Relaxation rate of a birth–death process with stimulated and spontaneous emission

A count n = 0, 1, 2, … rises by one at rate b(n) = 0.25n(n − 1) + (n + 1) (pairwise autocatalysis + stimulated and spontaneous emission) and falls by one at rate d(n) = 0.5n(n − 1) + 4n/(n² + 9) (pairwise competition + substrate-inhibited removal). Bound the generator's gap Δ, with no cut-off on n.

Bounds are rounded outwards (lower ones down, upper ones up), and the constant B in Hardy's inequality is rounded up. Percentages come from the printed bounds.

For any observable f, the differences f(n+1) − f(n) decay under a tridiagonal matrix whose row n is −d(n), a(n) = b(n) + d(n+1), −b(n+1). Constants drop out, so its lowest level is Δ. A positive trial vector with successive ratios v(n) gives Chen's Barta-type bound Δ ≥ inf κ(n), κ = a(n) − d(n)/v(n−1) − b(n+1)v(n).
With v = 1, κ = (n⁵ + 15n³ − 28n² + 46n − 108)/[2(n² + 9)(n² + 2n + 10)], and runs −0.6, −37/130, 2/39, 71/150, 0.948, 1.45, …. Its least value is at n = 0, and gives no bound.

From π(n+1)/π(n) = b(n)/d(n+1), the equilibrium π runs 0.0570, 0.1426, 0.1766, 0.1685, 0.1396, 0.1055, 0.0747, 0.0504, 0.0328, 0.0207, 0.0128, 0.0077, 0.0046, 0.0027, …, with median 3. Hardy's inequality gives Δ ≥ 1/(4B), where B is the largest product of a tail's probability and the resistance Σ1/(πb) between it and the median. From the unrounded π, the largest on each side are 0.0570 × 22.7 for n ≤ 0 and 0.316 × 1.97 for n ≥ 5. So Δ ≥ 1/(4 × 1.3) ≥ 0.192.

To force κ ≥ x, take p(n) = b(n+1)v(n) from the pivots p(n) = a(n) − x − b(n)d(n)/p(n−1). Long values of b, d and a are shown to five digits, but used unrounded:
n | b | d | a | p at x = 0.7, rounded down | at 0.71, up
0 | 1 | 0 | 1.4 | 0.7 | 0.69
1 | 2 | 0.4 | 47/13 | 1.772 | 1.746
2 | 3.5 | 21/13 | 43/6 | 3.276 | 3.219
3 | 5.5 | 11/3 | 12.14 | 5.284 | 5.166
4 | 8 | 6.64 | 316/17 | 7.835 | 7.596
5 | 11 | 180/17 | 398/15 | 10.96 | 10.5
6 | 14.5 | 233/15 | 2087/58 | 14.73 | 13.83
7 | 18.5 | 623/29 | 6853/146 | 19.25 | 17.5
8 | 23 | 2076/73 | 59.4 | 24.72 | 21.32
9 | 28 | 36.4 | 7997/109 | 31.43 | 24.86
10 | 33.5 | 4945/109 | 88.838 | 39.78 | 27
11 | 39.5 | 3597/65 | 105.81 | – | 24.15
12 | 46 | 3382/51 | 11062/89 | – | −2.729
As p(10) ≥ b(11), continue with v = 1. Then κ(11 + j) − 0.7 ≥ (5j⁵ + 268j⁴ + 5803j³ + 63208j² + 344998j + 750900)/[10(j² + 24j + 153)(j² + 22j + 130)] ≥ 0, so Δ ≥ 0.7. The pivot −2.729 shows that a finite block has a level at or below 0.71, so Δ ≤ 0.71.

The same two tests, with x optimized:
pivots kept | tail v | Δ ≥ | Δ ≤ | width over the best upper bound | seconds
3 | 1 | none | 0.946 | – | 0.1
7 | 1 | 0.611 | 0.755 | 20% | 0.1
10 | 1 | 0.695 | 0.720 | 3.5% | 0.1
14 | 1 | 0.70578 | 0.7083 | 0.36% | 0.1
17 | 1 | 0.70646 | 0.70691 | 0.064% | 0.1
21 | 1 | 0.706572 | 0.706614 | 0.0059% | 0.1
24 | 1 | 0.706579 | 0.706587 | 0.0011% | 0.1

So 0.706579 ≤ Δ ≤ 0.706587, a width of 0.0011% of the upper bound. Hardy reaches 27% of that bound. The test function n has ⟨b⟩/Var n ≈ 8.87/6.71, about 1.87 times that bound (uncertified).